Two charged anyons with statistics parameter 1/3 in a trap, between two solvable couplings

Two anyons in a plane gain the phase exp(iπα), α = 1/3, on exchange, and their wavefunction vanishes at contact. They have H = ½(p₁² + p₂² + r₁² + r₂²) + V in oscillator units, with V = 3/r at distance r. E is the lowest level with relative angular momentum 2 + α and an unexcited centre of mass.

Bounds are rounded outwards (lower ones down, upper ones up), and λ's fraction of the way between the solvable couplings is rounded down. Relative errors come from the printed numbers.

Write the state as f(r) times the free r^(7/3) exp(−r²/4). On f, H = 13/3 + K + V, and means ⟨…⟩ have the weight r^(17/3) exp(−r²/2). Here Krᵏ = k rᵏ − k(k + 14/3) rᵏ⁻². With V = λ/r and ε = E − 13/3, f = Σcₖrᵏ needs k(k + 14/3)cₖ = λcₖ₋₁ + (k − 2 − ε)cₖ₋₂, with c₀ = 1.

To end at degree 1 the series needs ε = 1, and then c₁ = (3/17)λ and c₂ = −3/40 + (9/680)λ². The largest zero of c₂, λ² = 17/3, λ ≈ 2.38048, gives the nodeless ground state f ≈ 1 + 0.4201r.

To end at degree 2 the series needs ε = 2, and then c₁ = (3/17)λ, c₂ = −3/20 + (9/680)λ² and c₃ = −(111/7820)λ + (9/15640)λ³. The largest zero of c₃, λ² = 74/3, λ ≈ 4.96655, gives likewise f ≈ 1 + 0.8765r + 0.1765r².

ε(λ) is concave, being a minimum of linear functions, and λ = 3 lies at least 0.23956 of the way from 2.38048 to 4.96655, so ε ≥ 1 + 0.23956 ≥ 1.2395. The two exact states, used as trial states, give the tangents 1 + 0.61952 × 0.40271 ≤ 1.2495 and 2 − 1.96655 × 0.37193 ≤ 1.2686, whose slopes are their means of 1/r. The chord can be rescaled. Give the first problem 0.77 of the relative kinetic energy and 0.726 of the trap, and the second the rest. They use 2.38048(0.77³ × 0.726)^¼ + 4.96655(0.23³ × 0.274)^¼ ≈ 2.9996 of λ, so ε ≥ (13/3)√(0.77 × 0.726) + (16/3)√(0.23 × 0.274) − 10/3 ≥ 1.2454.

At λ = 3 itself, take ε = 1.175, the best from a scan, and stop at degree 2, working with exact coefficients and rounding only for display:
f ≈ 1 + (9/17)r + 0.030993r²
(K + V − 1.175)f ≈ 0.0003309r + 0.02557r².
Both are positive, so Barta gives ε ≥ 1.175.
With 1.589 and degree 1:
f ≈ 1 + (9/17)r
(K + V − 1.589)f ≈ −0.0007647 − 0.3118r.
Their signs differ everywhere, so the mean energy is lower and ε ≤ 1.589.

⟨Krᵏ⟩ = 0 and ⟨r⟩ = μ = √2 Γ(23/6)/Γ(10/3) ≈ 2.487298 give ⟨r²⟩ = 20/3, ⟨r³⟩ = (23/3)μ and ⟨r⁴⟩ = 520/9. So Barta's unrounded f has ⟨f²⟩ ≈ 6.5966, mean 1.175 + 0.0722434 and variance 0.0005561. The series ends at degree 3 with one change of sign at λ ≈ 2.549, where the second level is therefore at least 3, and it rises with λ, so Temple subtracts 0.0005561/(3 − 1.2472434).

Against the estimate ε ≈ 1.24695727 from 14 powers:
method | ε | relative error
chord | ≥ 1.2395 | 0.60%
rescaled chord | ≥ 1.2454 | 0.12%
series of degree 2 | ≥ 1.175 | 5.8%
Temple | ≥ 1.246926 | 0.0025%
better tangent | ≤ 1.2495 | 0.20%
series of degree 1 | ≤ 1.589 | 27%
mean of Barta's f | ≤ 1.24725 | 0.023%
Hence 5.580259 ≤ E ≤ 5.58059.